Three-index conditions on a few orbitals: vinylketene (C₄H₄O) with C2–C3 at 1.7 Å, (8e, 8o)

The model geometry is planar Cs, with these bond lengths in Å: C1–O 1.16; C1–C2 1.30; C2–C3 1.45; C3–C4 1.33; C2–H1 1.08; C3–H2 1.08; C4–H3 1.08; C4–H4 1.08. Angles: O–C1–C2 180°, C1–C2–C3 124°, C4–C3–C2 124°, H1–C2–C3 118°, H2–C3–C2 116°, H3–C4–C3 121°, H4–C4–C3 122°. Dihedrals: C1–C2–C3–C4 180°, H3–C4–C3–C2 180°. From there C2–C3 is set to 1.7 Å, the pieces moving rigidly. H is the Coulomb Hamiltonian of 8 electrons in the 8 natural orbitals of a ¹A′ CASSCF/6-31G solution, with 14 inner orbitals (13 a′, 1 a″) kept full. This finite model is defined by its integrals in double precision, and its lower bounds say nothing about the continuum.

Orbitals (Cs labels; main atomic weights):
1 (a′): σ(C2–C3); C2 2p 38%, C3 2p 33%
2 (a″): π(C1–C2, C2–C3); C2 2p 56%, C1 2p 18%
3 (a′): in-plane π(C1–O); O 2p 66%, C1 2p 28%
4 (a″): π(C3–C4); C4 2p 50%, C3 2p 42%
5 (a″): π*(C3–C4); C4 2p 48%, C3 2p 45%
6 (a′): in-plane π*(C1–O); C1 2p 55%, O 2p 30%
7 (a″): π*(C1–O, C1–C2); C1 2p 44%, C2 2p 37%
8 (a′): σ*(C2–C3); C2 2p 31%, C3 2p 29%, C2 2s 16%

The determinant Φ with occupations |22220000⟩ lies at −228.4741 hartree. E is H's lowest singlet eigenvalue, in millihartree (mEh) from there, and −E will be called the correlation energy. On which orbitals must T1 and T2′ be imposed to mend the DQG lower bound?

Energy bounds are rounded outwards (lower ones down, upper ones up). The gaps and percentages that follow come from the printed numbers.

⟨H⟩ is linear in the one- and two-electron density matrices (the moments), so its minimum under conditions that every state obeys is a lower bound, here certified in interval arithmetic. The minimizing moments are called the optimum. With annihilators a, occupations n = a†a and their total N, ⟨B†B⟩ ≥ 0 for any linear combination B of monomials aa (D), a†a† (Q) or a†a (G). For aaa (T1) or a†aa (T2), the three-electron terms cancel in ⟨B†B + BB†⟩ ≥ 0. T2′ is ⟨B†B + CC†⟩ ≥ 0, where C is of type a†aa and B adds single annihilators to it. The moments are spin-invariant, and obey the sum rules ⟨X(N − 8)⟩ = ⟨XS_z⟩ = 0 for X = 1 or a†a.

Full CI (900 ¹A′ functions) gives a state Ψ with the leading weights |22220000⟩ 0.878, |22202000⟩ 0.037, |22020200⟩ 0.025, |20220020⟩ 0.015, |02220002⟩ 0.0077, |11220011⟩ 0.0043 and occupations 1.964, 1.942, 1.936, 1.902, 0.098, 0.067, 0.059, 0.033. Ψ proves E ≤ −118.747 and is numerically exact, so a lower bound's gap to that is its own slack. DQG gives E ≥ −132.15 in 0.6 s, a gap of 13.403 mEh, or 11% of the correlation energy.

Restricted to k orbitals, T1 and T2′ are matrices with one row for each operator, or k(2k² − k + 1) spin-adapted rows. The DQG optimum, with (uncertified) occupations 1.956, 1.932, 1.933, 1.894, 0.106, 0.070, 0.067, 0.042, violates them by over 10⁻⁵ on 6 of the 28 pairs, 45 of the 56 triples and 70 of the 70 quadruples of orbitals. An eigenvalue is the least value of a condition's mean square over B with coefficients of norm 1. Each line below adds the conditions on one of the most violated sets to DQG, or on all sets of a size at once, as separate matrices.
orbitals | rows | lowest eigenvalue | E ≥ | DQG gap closed
{2,8} | 14 | −0.0047 | −132.12 | 0.2%
{1,7} | 14 | −0.0034 | −132.13 | 0.1%
{1,3,6} | 48 | −0.012 | −131.70 | 3.4%
{2,4,5} | 48 | −0.0060 | −131.92 | 1.7%
{2,6,8} | 48 | −0.0058 | −132.07 | 0.6%
{1,3,6,8} | 116 | −0.018 | −130.45 | 13%
{1,3,6,7} | 116 | −0.012 | −131.55 | 4.5%
{1,3,5,6} | 116 | −0.012 | −131.68 | 3.5%
{1,2,3,6} | 116 | −0.012 | −131.59 | 4.2%
all pairs | 392 | – | −132.07 | 0.6%
all triples | 2688 | – | −131.13 | 7.6%
all quadruples | 8120 | – | −127.92 | 32%

Now grow the best of those quadruples, 1 [σ(C2–C3)], 3 [in-plane π(C1–O)], 6 [in-plane π*(C1–O)] and 8 [σ*(C2–C3)], by adding each time the orbital that exposes the lowest eigenvalue. The DQG optimum violates T1 on the set. Take B₁ = a₃↓a₃↑a₁↑ and B₂ = a₆↓a₆↑a₁↑ (braces are anticommutators).
rounded mean of | Ψ | DQG
{B₁†, B₁} = n₁↑n₃↑n₃↓ + (1−n₁↑)(1−n₃↑)(1−n₃↓) = 1 − n₁↑ − n₃↑ − n₃↓ + n₁↑n₃↑ + n₁↑n₃↓ + n₃↑n₃↓ | 0.9499 | 0.9678
{B₂†, B₂} = n₁↑n₆↑n₆↓ + (1−n₁↑)(1−n₆↑)(1−n₆↓) | 0.0399 | 0.0243
{B₁†, B₂} = [n₁↑ + (1−n₁↑)]a†₃↑a†₃↓a₆↓a₆↑ = a†₃↑a†₃↓a₆↓a₆↑ | −0.1615 | −0.1627
In the last column the cross term's size exceeds the Cauchy–Schwarz limit √(0.9678×0.0243) = 0.1534. For B = B₁ + 5B₂, ⟨B†B + BB†⟩ = 0.9678 + 25×0.0243 − 10×0.1627 = −0.0517, against 0.3324 in Ψ.
The DQG optimum violates T2′ on the set. Take B₁ = a†₆↓a₃↑a₁↑ and B₂ = a†₃↓a₆↑a₁↑.
rounded mean of | Ψ | DQG
{B₁†, B₁} = n₁↑n₃↑(1−n₆↓) + (1−n₁↑)(1−n₃↑)n₆↓ = n₆↓ + n₁↑n₃↑ − n₁↑n₆↓ − n₃↑n₆↓ | 0.9494 | 0.9676
{B₂†, B₂} = n₁↑(1−n₃↓)n₆↑ + (1−n₁↑)n₃↓(1−n₆↑) | 0.0406 | 0.0246
{B₁†, B₂} = −[n₁↑ + (1−n₁↑)]a†₃↑a†₃↓a₆↓a₆↑ = −a†₃↑a†₃↓a₆↓a₆↑ | 0.1615 | 0.1627
In the last column the cross term's size exceeds the Cauchy–Schwarz limit √(0.9676×0.0246) = 0.1543. For B = B₁ − 5B₂, ⟨B†B + BB†⟩ = 0.9676 + 25×0.0246 − 10×0.1627 = −0.0444, against 0.3494 in Ψ. With 116 rows on {1,3,6,8} (0.8 s), E ≥ −130.45: 13% of the DQG gap is closed.

Adding orbital 2, 4, 5 or 7 would expose an eigenvalue of −0.0064, −0.0014, −0.0032 or −0.0064, so 7 [π*(C1–O, C1–C2)] is next. The previous optimum violates T1 on the enlarged set. Take B₁ = a₈↑a₇↓a₁↑ and B₂ = a₈↑a₇↑a₁↓.
rounded mean of | Ψ | optimum
{B₁†, B₁} = n₁↑n₇↓n₈↑ + (1−n₁↑)(1−n₇↓)(1−n₈↑) = 1 − n₁↑ − n₇↓ − n₈↑ + n₁↑n₇↓ + n₁↑n₈↑ + n₇↓n₈↑ | 0.0049 | 0.0024
{B₂†, B₂} = n₁↓n₇↑n₈↑ + (1−n₁↓)(1−n₇↑)(1−n₈↑) | 0.0045 | 0.0008
{B₁†, B₂} = [n₈↑ + (1−n₈↑)]a†₁↑a†₇↓a₇↑a₁↓ = a†₁↑a†₇↓a₇↑a₁↓ | 0.0007 | 0.0028
In the last column the cross term's size exceeds the Cauchy–Schwarz limit √(0.0024×0.0008) = 0.0014. For B = B₁ − B₂, ⟨B†B + BB†⟩ = 0.0024 + 0.0008 − 2×0.0028 = −0.0024, against 0.0080 in Ψ.
The previous optimum violates T2′ on the enlarged set. Take B₁ = a†₁↓a₈↑a₁↑, B₂ = a†₆↓a₈↑a₆↑ and B₃ = a†₇↓a₈↑a₇↑.
rounded mean of | Ψ | optimum
{B₁†, B₁} = n₁↑(1−n₁↓)n₈↑ + (1−n₁↑)n₁↓(1−n₈↑) = n₁↓ − n₁↑n₁↓ + n₁↑n₈↑ − n₁↓n₈↑ | 0.0047 | 0.0033
{B₂†, B₂} = n₆↑(1−n₆↓)n₈↑ + (1−n₆↑)n₆↓(1−n₈↑) | 0.0021 | 0.0029
{B₃†, B₃} = n₇↑(1−n₇↓)n₈↑ + (1−n₇↑)n₇↓(1−n₈↑) | 0.0054 | 0.0027
{B₁†, B₂} = [n₈↑ + (1−n₈↑)]a†₁↑a†₆↓a₆↑a₁↓ = a†₁↑a†₆↓a₆↑a₁↓ | −0.0009 | −0.0019
{B₁†, B₃} = [n₈↑ + (1−n₈↑)]a†₁↑a†₇↓a₇↑a₁↓ = a†₁↑a†₇↓a₇↑a₁↓ | 0.0007 | 0.0028
{B₂†, B₃} = [n₈↑ + (1−n₈↑)]a†₆↑a†₇↓a₇↑a₆↓ = a†₆↑a†₇↓a₇↑a₆↓ | 0.0001 | 0.0012
For B = B₁ + B₂ − B₃, the last column gives ⟨B†B + BB†⟩ = 0.0033 + 0.0029 + 0.0027 − 2×0.0019 − 2×0.0028 − 2×0.0012 = −0.0029, against 0.0088 in Ψ. With 230 rows on {1,3,6,7,8} (1 s), E ≥ −129.84: 17% of the DQG gap is closed.

Adding orbital 2, 4 or 5 would expose an eigenvalue of −0.0079, −0.0053 or −0.0069, so 2 [π(C1–C2, C2–C3)] is next. The previous optimum violates T1 on the enlarged set. Take B₁ = a₈↓a₂↑a₁↑ and B₂ = a₇↑a₂↓a₂↑.
rounded mean of | Ψ | optimum
{B₁†, B₁} = n₁↑n₂↑n₈↓ + (1−n₁↑)(1−n₂↑)(1−n₈↓) = 1 − n₁↑ − n₂↑ − n₈↓ + n₁↑n₂↑ + n₁↑n₈↓ + n₂↑n₈↓ | 0.0034 | 0.0024
{B₂†, B₂} = n₂↑n₂↓n₇↑ + (1−n₂↑)(1−n₂↓)(1−n₇↑) | 0.0033 | 0.0021
{B₁†, B₂} = −[n₂↑ + (1−n₂↑)]a†₁↑a†₈↓a₇↑a₂↓ = −a†₁↑a†₈↓a₇↑a₂↓ | −0.0003 | −0.0032
In the last column the cross term's size exceeds the Cauchy–Schwarz limit √(0.0024×0.0021) = 0.0022. For B = B₁ + B₂, ⟨B†B + BB†⟩ = 0.0024 + 0.0021 − 2×0.0032 = −0.0019, against 0.0061 in Ψ.
The previous optimum violates T2′ on the enlarged set. Take B₁ = a†₂↑a₈↑a₁↑ and B₂ = a†₂↑a₆↑a₃↑.
rounded mean of | Ψ | optimum
{B₁†, B₁} = n₁↑(1−n₂↑)n₈↑ + (1−n₁↑)n₂↑(1−n₈↑) = n₂↑ − n₁↑n₂↑ + n₁↑n₈↑ − n₂↑n₈↑ | 0.0050 | 0.0047
{B₂†, B₂} = (1−n₂↑)n₃↑n₆↑ + n₂↑(1−n₃↑)(1−n₆↑) | 0.0025 | 0.0005
{B₁†, B₂} = [(1−n₂↑) + n₂↑]a†₁↑a†₈↑a₆↑a₃↑ = a†₁↑a†₈↑a₆↑a₃↑ | 0.0023 | 0.0025
In the last column the cross term's size exceeds the Cauchy–Schwarz limit √(0.0047×0.0005) = 0.0015. For B = B₁ − 2B₂, ⟨B†B + BB†⟩ = 0.0047 + 4×0.0005 − 4×0.0025 = −0.0033, against 0.0058 in Ψ. With 402 rows on {1,2,3,6,7,8} (1.7 s), E ≥ −126.66: 41% of the DQG gap is closed.

Adding orbital 4 or 5 would expose an eigenvalue of −0.0088 or −0.010, so 5 [π*(C3–C4)] is next. With 644 rows on {1,2,3,5,6,7,8} (3.7 s), E ≥ −124.98: 53% of the DQG gap is closed.

Orbital 4 [π(C3–C4)] comes last. With 968 rows on {1,2,3,4,5,6,7,8} (9.7 s), E ≥ −119.206: 97% of the DQG gap is closed, and 0.459 mEh (0.39% of the correlation energy) is left.

So 7 of the 8 orbitals, with 67% of the rows, bring 55% of what all 8 gain.